Checking a proposed bound for a multi-spin Ising model in a transverse field on a star with three arms

Each site has a spin ½ with Pauli matrices X, Y, Z, and a string is a product of these. A bound on the lowest eigenvalue E₀ is claimed by adding the numbered lines. Is the proof sound, and is the claim true?
  (a) H = −Z₁Z₃Z₄ − Z₁Z₂Z₃ − Z₁Z₂Z₄ − X₁ − 2X₂ − 2X₃ − 2X₄
    (1) −X₁ − 2X₂ − Z₁Z₂Z₃ ≥ −√6, as these anticommute
    (2) −2X₃ − Z₁Z₃Z₄ ≥ −√5, as these anticommute
    (3) −2X₄ − Z₁Z₂Z₄ ≥ −√5, as these anticommute
    Claim: E₀ ≥ −2√5 − √6
  (b) H = −4Z₁Z₃Z₄ − 4Z₁Z₂Z₃ − 4Z₁Z₂Z₄ − X₁ − X₂ − X₃ − X₄
    (1) −X₁ ≥ −1
    (2) −X₂ − 4Z₁Z₂Z₃ − 4Z₁Z₂Z₄ ≥ −√33, as these anticommute
    (3) −X₃ ≥ −1
    (4) −X₄ − 4Z₁Z₃Z₄ ≥ −√17, as these anticommute
    Claim: E₀ ≥ −2 − √17 − √33
  (c) H = 3Z₁Z₃Z₄ + Z₁Z₂Z₃ + 3Z₁Z₂Z₄ − X₁ − X₂ − X₃ − X₄
    (1) −X₁ ≥ −1
    (2) −X₂ + Z₁Z₂Z₃ ≥ −√2, as these anticommute
    (3) −X₃ + 3Z₁Z₃Z₄ ≥ −√10, as these anticommute
    (4) −X₄ + 3Z₁Z₂Z₄ ≥ −√10, as these anticommute
    Claim: E₀ ≥ −1 − √2 − 2√10

Proved bounds are rounded outwards (lower ones down, upper ones up). Percentages come from the rounded numbers as printed.

(a) Line by line:
(1) X₁ and X₂ commute, and leave the cross term 2(−X₁)(−2X₂) = 4X₁X₂. The square is 6 + 4X₁X₂, so the minimum is −√10, not −√6.
(2) (−2X₃ − Z₁Z₃Z₄)² = 5, so the minimum is −√5.
(3) (−2X₄ − Z₁Z₂Z₄)² = 5, so the minimum is −√5.
The left sides add up to H. With line (1) corrected, the argument proves only E₀ ≥ −√10 − √5 − √5 = −2√5 − √10 ≥ −7.6345, against the claimed −2√5 − √6 ≈ −6.9216.

For an upper bound, start from the state with X₁ = X₂ = X₃ = X₄ = 1. With c = cos θ and s = sin θ, U = exp(iθG/2) has U†PU = cP + i·sPG if P anticommutes with G. Apply U in turn for
  G = Z₁Y₂Z₄, c₁ = 40/41, s₁ = 9/41
  G = Z₁Y₃Z₄, c₂ = 40/41, s₂ = 9/41
  G = Z₁Y₂Z₃, c₃ = 40/41, s₃ = 9/41
Only products of the fixed strings have nonzero means in the starting state, so ⟨Z₁Z₃Z₄⟩ = s₂ = 9/41, ⟨Z₁Z₂Z₃⟩ = c₁s₃ = 360/1681, ⟨Z₁Z₂Z₄⟩ = s₁c₃ = 360/1681, ⟨X₁⟩ = c₁c₂c₃ = 64000/68921, ⟨X₂⟩ = c₁c₃ = 1600/1681, ⟨X₃⟩ = c₂c₃ = 1600/1681, ⟨X₄⟩ = c₁c₂ = 1600/1681. This gives ⟨H⟩ = −9/41 − 360/1681 − 360/1681 − 64000/68921 − 2·(1600/1681) − 2·(1600/1681) − 2·(1600/1681) ≤ −7.2873. That is below the claimed bound, so the claim is false.

Hence −7.6345 ≤ E₀ ≤ −7.2873, a gap of 4.8% of the trial energy's depth below the spectrum's mean (at 0). Numerically (uncertified) E₀ ≈ −7.3081, so the lower bound has 94% of the slack.

(b) Line by line:
(1) (−X₁)² = 1, so the minimum is −1.
(2) Z₁Z₂Z₃ and Z₁Z₂Z₄ commute, and leave the cross term 2(−4Z₁Z₂Z₃)(−4Z₁Z₂Z₄) = 32Z₃Z₄. The square is 33 + 32Z₃Z₄, so the minimum is −√65, not −√33.
(3) (−X₃)² = 1, so the minimum is −1.
(4) (−X₄ − 4Z₁Z₃Z₄)² = 17, so the minimum is −√17.
The left sides add up to H. With line (2) corrected, the argument proves only E₀ ≥ −1 − √65 − 1 − √17 = −2 − √17 − √65 ≥ −14.1854, against the claimed −2 − √17 − √33 ≈ −11.8677.

For an upper bound, take the uniform mixture with Z₁Z₂Z₃ = Z₁Z₂Z₄ = Z₁Z₃Z₄ = 1. Only products of the fixed strings have nonzero means, so ⟨X₁⟩ = ⟨X₂⟩ = ⟨X₃⟩ = ⟨X₄⟩ = 0. This gives ⟨H⟩ = −4 − 4 − 4 = −12. That is below the claimed bound, so the claim is false.

Hence −14.1854 ≤ E₀ ≤ −12, a gap of 18% of the trial energy's depth below the spectrum's mean (at 0). Numerically E₀ ≈ −12.2578, so the lower bound has 88% of the slack.

(c) Line by line:
(1) (−X₁)² = 1, so the minimum is −1.
(2) (−X₂ + Z₁Z₂Z₃)² = 2, so the minimum is −√2.
(3) (−X₃ + 3Z₁Z₃Z₄)² = 10, so the minimum is −√10.
(4) (−X₄ + 3Z₁Z₂Z₄)² = 10, so the minimum is −√10.
The left sides add up to H. So the proof is sound, and E₀ ≥ −1 − √2 − 2√10 ≥ −8.7388.

For an upper bound, take these blocks side by side (unnormalized, with Z = 1 on ↑):
  |↑↑⟩ + |↑↓⟩ + 7|↓↑⟩ + |↓↓⟩ on sites 1 and 4, with ⟨X₁⟩ = ⟨X₄⟩ = 4/13, ⟨Z₁⟩ = ⟨Z₁Z₄⟩ = −12/13
  7|↑↑⟩ + |↑↓⟩ + |↓↑⟩ on sites 2 and 3, with ⟨X₂⟩ = ⟨X₃⟩ = 14/51, ⟨Z₂⟩ = ⟨Z₃⟩ = 49/51, ⟨Z₂Z₃⟩ = 47/51
A term's mean is the product of its parts' means in the blocks. This gives ⟨H⟩ = 3·(−12/13)·(49/51) + (−12/13)·(47/51) + 3·(−12/13)·(49/51) − 4/13 − 14/51 − 14/51 − 4/13 = −4864/663 ≤ −7.3363.

Hence −8.7388 ≤ E₀ ≤ −7.3363, a gap of 19% of the trial energy's depth below the spectrum's mean (at 0). Numerically E₀ ≈ −7.5188, so the lower bound has 87% of the slack.